Beyond T2 with three-electron density matrices: NaCCH with Na–C1 at 2.7 Å, (6e, 7o)

The model geometry is linear, with these bond lengths in Å: Na–C1 2.22; C1–C2 1.23; C2–H 1.08. From there Na–C1 is set to 2.7 Å, the pieces moving rigidly. H is the Coulomb Hamiltonian of 6 electrons in the 7 natural orbitals of a ¹A₁ CASSCF/cc-pVDZ solution, with 9 inner orbitals (7 a₁, 1 b₁, 1 b₂) kept full. This finite model is defined by its integrals in double precision, and its lower bounds say nothing about the continuum.

Orbitals (C2v labels; main atomic weights; outer means beyond the valence shells):
1 (a₁): σ(Na–C1); C1 2p 45%, C1 2s 37%
2 (b₁), 3 (b₂): π(C1–C2); C2 2p 53%, C1 2p 46%
4 (b₁), 5 (b₂): π*(C1–C2); C1 2p 54%, C2 2p 46%
6 (a₁): σ*(Na–C1); Na 3s 43%, Na 3p 19%, non-valence 22%
7 (a₁): partly outer σ

The determinant Φ with occupations |2220000⟩ lies at −238.0799 hartree. E is H's lowest singlet eigenvalue, in millihartree (mEh) from there, and −E will be called the correlation energy. How much of the gap that the two-electron conditions leave do the four three-electron conditions close, and which of them matter?

Energy bounds are rounded outwards (lower ones down, upper ones up). The gaps and percentages that follow come from the printed numbers, except the last sentence's shares, which are rounded to add up to 100%.

⟨H⟩ is linear in the one- and two-electron density matrices (the moments), so its minimum under conditions that every state obeys is a lower bound, here certified in interval arithmetic. The minimizing moments are called the optimum. With annihilators a, occupations n = a†a and their total N, ⟨B†B⟩ ≥ 0 for any linear combination B of monomials aa (D), a†a† (Q) or a†a (G). For aaa (T1) or a†aa (T2), the three-electron terms cancel in ⟨B†B + BB†⟩ ≥ 0. The moments are spin-invariant, and obey the sum rules ⟨X(N − 6)⟩ = ⟨XS_z⟩ = 0 for X = 1 or a†a.

Full CI (142 ¹A₁ functions) gives a state Ψ with the leading weights |2220000⟩ 0.919, |2111100⟩ 0.020, |2022000⟩ 0.015, |2200200⟩ 0.015, |0220020⟩ 0.012, |1121010⟩ 0.0041. Ψ proves E ≤ −99.6712 and is numerically exact, so a lower bound's gap to that is its own slack. With two-electron moments alone:
conditions | E ≥ | gap | gap over −E | seconds
DQG | −108.70 | 9.0288 | 9.1% | 0.1
DQG+T1 | −103.54 | 3.8688 | 3.9% | 0.2
DQG+T1+T2 | −100.379 | 0.7078 | 0.71% | 0.9

T1 and T2 each ask only that a sum of two squares be positive. With three-electron moments as further unknowns, each square can be held positive alone: ⟨B†B⟩ ≥ 0 for B of type aaa (D3) and a†a†a† (Q3), which add up to T1, and a†aa (E3) and a†a†a (F3), which add up to T2. The sum rules, now also with X = a†a†aa, tie the 20 electron triples to the 15 pairs. The unknowns grow from 209 to 2,027, and the new conditions are matrices of these sizes, by spatial symmetry.
operators | a₁ | a₂ | b₁ | b₂
D3, Q3, spin 1/2 | 32 | 24 | 28 | 28
D3, Q3, spin 3/2 | 7 | 12 | 8 | 8
E3, F3, spin 1/2 | 99 | 72 | 86 | 86
E3, F3, spin 3/2 | 39 | 36 | 36 | 36

Each line below adds some of them to DQG+T1+T2. An eigenvalue is the least value of a condition's mean square over B with coefficients of norm 1, and the last column has those below −10⁻⁵ of the conditions left out, at the optimum found. That optimum is uncertified. Its three-electron moments do not enter ⟨H⟩ and need not be unique, so one violated inequality can sometimes be mended at no cost, even where the whole condition cannot.
added | E ≥ | gap over −E | share of the DQG+T1+T2 gap closed | seconds | eigenvalues
D3 and Q3 | −100.379 | 0.71% | 0% | 10.0 | E3 −0.0078, F3 −0.0086
E3 | −99.7485 | 0.078% | 89% | 10 | Q3 −0.00034, F3 −0.00067
F3 | −99.8160 | 0.15% | 80% | 11 | D3 −0.00036, Q3 −0.00003, E3 −0.00065
E3 and F3 | −99.6980 | 0.027% | 96% | 12 | –
all four | −99.6971 | 0.026% | 96% | 13 | –

With D3 and Q3, the optimum violates F3, for example on orbitals 1 [σ(Na–C1)], 2 [π(C1–C2)], 4, 5 [π*(C1–C2)] and 6 [σ*(Na–C1)]. Take B₁ = a†₂↑a†₆↑a₁↓, B₂ = a†₄↑a†₅↑a₅↓ and B₃ = a†₁↑a†₂↑a₆↓.
rounded mean of | Ψ | optimum
B₁†B₁ = n₁↓(1−n₂↑)(1−n₆↑) = n₁↓ − n₁↓n₂↑ − n₁↓n₆↑ + n₁↓n₂↑n₆↑ | 0.02723 | 0.02811
B₂†B₂ = (1−n₄↑)(1−n₅↑)n₅↓ | 0.00547 | 0.00478
B₃†B₃ = (1−n₁↑)(1−n₂↑)n₆↓ | 0.00055 | 0.00047
B₁†B₂ = a†₁↓a₆↑a₂↑a†₄↑a†₅↑a₅↓ = −a†₁↓a†₄↑a†₅↑a₆↑a₅↓a₂↑ | 0.00126 | 0.00138
B₁†B₃ = (1−n₂↑)a†₁↑a†₁↓a₆↓a₆↑ | −0.00372 | −0.00363
B₂†B₃ = a†₅↓a₅↑a₄↑a†₁↑a†₂↑a₆↓ = a†₁↑a†₂↑a†₅↓a₆↓a₅↑a₄↑ | 0.00009 | 0.00104
For B = B₁ − B₂ + 5B₃, the last column gives ⟨B†B⟩ = 0.02811 + 0.00478 + 25×0.00047 − 2×0.00138 − 10×0.00363 − 10×0.00104 = −0.00482, against 0.00583 in Ψ. T2 lets this pass, because the optimum's ⟨BB†⟩ is about 23, which makes up for it. Imposing this 3×3 block alone gains next to nothing.

With F3, the optimum violates E3, for example on orbitals 6 [σ*(Na–C1)] and 7 [partly outer σ]. For B = a†₇↓a₇↑a₆↑, B†B = n₆↑n₇↑(1−n₇↓) = n₆↑n₇↑ − n₆↑n₇↑n₇↓ has the rounded mean 0.00000 in Ψ, but −0.00012 in that optimum. T2 lets this pass, because the optimum's ⟨BB†⟩ is about 0.0015, which makes up for it. Imposing this inequality alone gives E ≥ −99.8146, closing 1.0% of the gap of that rung.

The optima can be compared with Ψ. In this selection, n with no arrow counts both spins, and S is an orbital's spin.
rounded mean of | Ψ | all four | DQG+T1+T2 | DQG
n₁ | 1.955 | 1.955 | 1.954 | 1.949
n₂, n₃ | 1.938 | 1.938 | 1.937 | 1.927
n₄, n₅ | 0.064 | 0.064 | 0.066 | 0.071
n₆ | 0.035 | 0.035 | 0.035 | 0.046
n₇ | 0.005 | 0.005 | 0.006 | 0.008
a†₄↑a†₄↓a₂↓a₂↑ | −0.126 | −0.126 | −0.128 | −0.134
a†₆↑a†₆↓a₁↓a₁↑ | −0.111 | −0.111 | −0.112 | −0.124
a†₄↑a†₄↓a₁↓a₁↑ | −0.036 | −0.036 | −0.036 | −0.055
S₂·S₄ | −0.015 | −0.015 | −0.014 | −0.016
S₂·S₃ | −0.007 | −0.007 | −0.008 | −0.013

So −99.6971 ≤ E ≤ −99.6712. The three-electron conditions divide the gap by about 0.7078/0.0259 = 27, for 14 times the run time. What is left is the sum of the certificate's squares in Ψ. In the one found, before rounding, E3 holds 58%, F3 holds 38% and the others 4%.